Quantum Max Cut on a graph with 7 vertices and 12 edges

On 7 qubits, hᵢⱼ = (1 − SWAPᵢⱼ)/2 projects on a singlet. Bound the top eigenvalue λ of Σ hᵢⱼ over the 12 edges 1–2, 2–3, 2–5, 2–6, 2–7, 3–4, 4–5, 4–6, 4–7, 5–6, 5–7, 6–7.

Bounds are rounded outwards (lower ones down, upper ones up). Percentages come from the printed bounds, and the share of λ that the matching achieves is rounded down.

Any state's score bounds λ from below. A maximum cut, {1,3,5,6,7} | {2,4}, misses 5–6, 5–7, 6–7, and scores 9/2 as a product state. Singlets on the matching 2–7, 3–4, 5–6 leave 1/4 on the other edges, and score 3 + 9/4 = 5.25.

From above, a star of d edges has Σh ≤ (d+1)/2, so the positive parts of 2⟨h⟩ − 1 form a fractional matching. Its dual, yᵢ + yⱼ ≥ 1 with y = 1 on {2,4} and 1/2 on {5,6,7} (0 elsewhere), gives λ ≤ (12 + 3.5)/2 = 7.75.

Squares of Hermitian operators are nonnegative, and expand by h² = h and {hᵢⱼ, hᵢₖ} = (hᵢⱼ + hᵢₖ − hⱼₖ)/2.
  (3 − (h₁₂ + h₂₃ + h₂₅ + h₂₆ + h₂₇))² = 9 − 3(h₁₂ + h₂₃ + h₂₅ + h₂₆ + h₂₇) − 0.5(h₁₃ + h₁₅ + h₁₆ + h₁₇ + h₃₅ + h₃₆ + h₃₇ + h₅₆ + h₅₇ + h₆₇), weight 96
  (9 − 4(h₃₄ + h₄₅ + h₄₆ + h₄₇))² = 81 − 32(h₃₄ + h₄₅ + h₄₆ + h₄₇) − 8(h₃₅ + h₃₆ + h₃₇ + h₅₆ + h₅₇ + h₆₇), weight 9
  (3 − 2(h₅₆ + h₅₇ + h₆₇))² = 9 − 6(h₅₆ + h₅₇ + h₆₇), weight 28
The weighted sum is ≥ 0, with constant 96×9 + 9×81 + 28×9 = 1845. Dropping non-edges, each coefficient of −h should reach 288:
  1–2: 96×3 = 288
  2–3: 96×3 = 288
  2–5, 2–6, 2–7: 96×3 = 288
  3–4: 9×32 = 288
  4–5, 4–6, 4–7: 9×32 = 288
  5–6, 5–7, 6–7: 96×0.5 + 9×8 + 28×6 = 288
So λ ≤ 1845/288 < 6.4063.

Diagonalization certifies 5.95160 ≤ λ ≤ 5.95161. Measured from the lower end, the stars are 30% off and these squares 7.6%. At level k of a hierarchy, a semidefinite program finds the best sum of squares of degree-k polynomials in Paulis or swaps:
  Pauli level 1 (11 moments): λ ≤ 7.8751, 32% off
  swap level 1 (42 moments): λ ≤ 5.9537, 0.035% off
  Pauli level 2 (42 moments): λ ≤ 5.9537, 0.035% off
  swap level 2 (67 moments, 0.3 s): λ ≤ 5.95161, <0.001% off

Total spin 7/2 scores 0. For each lower total spin S, the top eigenvalue, and its bound from swap level 1 with ⟨hS²⟩ = S(S+1)⟨h⟩ imposed:
  S = 5/2, irrep [6,1], dimension 7 − 1 = 6: x/2 ≈ 3.267, where x³ − 12x² + 40x − 28 = 0; bound 3.268
  S = 3/2, irrep [5,2], dimension 21 − 7 = 14: x/2 ≈ 5.483, where x³ − 22x² + 150x − 318 = 0; bound 5.483
  S = 1/2, irrep [4,3], dimension 35 − 21 = 14: x/2 ≈ 5.952, where x³ − 29x² + 275x − 851 = 0; bound 5.952
Only S = 1/2 has a bound reaching λ.

By the printed squares alone, the matching achieves 5.25/6.4063 ≥ 81.9% of λ.